An angle-dependent inverse-square term in three dimensions

(a) In polar coordinates in three dimensions, let K = −∇² + 4r² + V(θ)/r² with V = 2 + (1/4) cos²θ (ħ²/2m = 1). Decide whether K is bounded below, and if so enclose its lowest energy E₀.
(b) As in (a), with V = 2 + (1/2) cos²θ.
(c) As in (a), with V = 2 + 2 cos²θ.

Bounds are rounded outwards (lower ones down, upper ones up). Gaps and percentages come from the rounded numbers as printed.

(a) Let Λ be the lowest level of the angular operator H = L² + V. The radial problem has Λ/r², so by Hardy's inequality K is bounded below if Λ > −1/4, and not if Λ < −1/4. The ground state of H has no node, so work among functions of θ alone. The angular Laplacian is Δψ = ψ″ + ψ′ cot θ, with weight sin θ. With c = cos θ ∈ [−1, 1], V = c²/4 + 2.

For real W(θ), integrating ‖ψ′ + Wψ‖² by parts gives H = A†A + U, with A = d/dθ + W and U = V + div W − W², where div W = W′ + W cot θ. As A†A ≥ 0, Λ ≥ inf U, and a number lies under U if the difference can be written with no negative term. With W = ac sin θ, U = a²c⁴ + (−a² + 3a + 1/4)c² + 2 − a, and inf U is largest near a = −0.0825. For W = −(c/12) sin θ,
  div W = 1/12 − c²/4 and W² = c²/144 − c⁴/144
  U = c⁴/144 − c²/144 + 25/12
  U − 1199/576 = c⁴/144 − c²/144 + 1/576 = (1/144)(c² − 1/2)² ≥ 0
so Λ ≥ 1199/576 > 2.08159.

Take ψ = 1 − c²/24, so that ψ′ = (c/12) sin θ. Averaging over the normalized measure, ⟨cⁿ⁺²⟩/⟨cⁿ⟩ = (n + 1)/(n + 3) and odd moments vanish, so ⟨c²⟩ = 1/3, ⟨c⁴⟩ = 1/5 and ⟨c⁶⟩ = 1/7. Then
  norm = ⟨c⁴/576 − c²/12 + 1⟩ = 1/2880 − 1/36 + 1 = 2801/2880
  kinetic = ⟨−c⁴/144 + c²/144⟩ = −1/720 + 1/432 = 1/1080
  potential = ⟨c⁶/2304 − 5c⁴/288 + c²/12 + 2⟩ = 1/16128 − 1/288 + 1/36 + 2 = 10883/5376
and Λ ≤ (1/1080 + 10883/5376)/(2801/2880) < 2.08242.

So K is bounded below. Its Friedrichs extension has E₀ = 4(1 + √(Λ + 1/4)), which increases with Λ: E₀ ≥ 4(1 + √(1343/576)) = 4 + √1343/6 > 10.10782 and E₀ ≤ 4(1 + √(137195/58821)) < 10.10890.

So 10.10782 ≤ E₀ ≤ 10.10890, a gap of 0.011% of E₀ itself. Numerically (uncertified) E₀ ≈ 10.108898. On the same scale the lower bound misses it by 0.011%, and the upper by under 0.0001%.

(b) With c = cos θ ∈ [−1, 1], V = c²/2 + 2.

With W = ac sin θ, U = a²c⁴ + (−a² + 3a + 1/2)c² + 2 − a, and inf U is largest near a = −0.163. For W = −(13c/80) sin θ,
  div W = 13/80 − 39c²/80 and W² = 169c²/6400 − 169c⁴/6400
  U = 169c⁴/6400 − 89c²/6400 + 173/80
  U − 54/25 = 169c⁴/6400 − 89c²/6400 + 1/400 = (169/6400)(c² − 89/338)² + 579/865280 ≥ 0
so Λ ≥ 54/25 = 2.16.

Take ψ = 1 − c²/12, so that ψ′ = (c/6) sin θ. Averaging over the normalized measure, ⟨cⁿ⁺²⟩/⟨cⁿ⟩ = (n + 1)/(n + 3) and odd moments vanish, so ⟨c²⟩ = 1/3, ⟨c⁴⟩ = 1/5 and ⟨c⁶⟩ = 1/7. Then
  norm = ⟨c⁴/144 − c²/6 + 1⟩ = 1/720 − 1/18 + 1 = 227/240
  kinetic = ⟨−c⁴/36 + c²/36⟩ = −1/180 + 1/108 = 1/270
  potential = ⟨c⁶/288 − 5c⁴/72 + c²/6 + 2⟩ = 1/2016 − 1/72 + 1/18 + 2 = 4117/2016
and Λ ≤ (1/270 + 4117/2016)/(227/240) = 61867/28602 < 2.16304.

So K is bounded below. Its Friedrichs extension has E₀ = 4(1 + √(Λ + 1/4)), which increases with Λ: E₀ ≥ 4(1 + √(241/100)) = 4 + 2√241/5 > 10.20966 and E₀ ≤ 4(1 + √(138035/57204)) < 10.21358.

So 10.20966 ≤ E₀ ≤ 10.21358, a gap of 0.038% of E₀ itself. Numerically (uncertified) E₀ ≈ 10.213563. On the same scale the lower bound misses it by 0.038%, and the upper by 0.00017%.

(c) With c = cos θ ∈ [−1, 1], V = 2c² + 2.

With W = ac sin θ, U = a²c⁴ + (−a² + 3a + 2)c² + 2 − a, and inf U is largest near a = −0.607. For W = −(3c/5) sin θ,
  div W = 3/5 − 9c²/5 and W² = 9c²/25 − 9c⁴/25
  U = 9c⁴/25 − 4c²/25 + 13/5
  U − 581/225 = 9c⁴/25 − 4c²/25 + 4/225 = (9/25)(c² − 2/9)² ≥ 0
so Λ ≥ 581/225 > 2.5822.

Take ψ = 1 − c²/4, so that ψ′ = (c/2) sin θ. Averaging over the normalized measure, ⟨cⁿ⁺²⟩/⟨cⁿ⟩ = (n + 1)/(n + 3) and odd moments vanish, so ⟨c²⟩ = 1/3, ⟨c⁴⟩ = 1/5 and ⟨c⁶⟩ = 1/7. Then
  norm = ⟨c⁴/16 − c²/2 + 1⟩ = 1/80 − 1/6 + 1 = 203/240
  kinetic = ⟨−c⁴/4 + c²/4⟩ = −1/20 + 1/12 = 1/30
  potential = ⟨c⁶/8 − 7c⁴/8 + c² + 2⟩ = 1/56 − 7/40 + 1/3 + 2 = 457/210
and Λ ≤ (1/30 + 457/210)/(203/240) = 128/49 < 2.6123.

So K is bounded below. Its Friedrichs extension has E₀ = 4(1 + √(Λ + 1/4)), which increases with Λ: E₀ ≥ 4(1 + √(2549/900)) = 4 + 2√2549/15 > 10.7316 and E₀ ≤ 4(1 + √(561/196)) = 4 + 2√561/7 < 10.7673.

So 10.7316 ≤ E₀ ≤ 10.7673, a gap of 0.33% of E₀ itself. Numerically (uncertified) E₀ ≈ 10.76617. On the same scale the lower bound misses it by 0.32%, and the upper by 0.010%.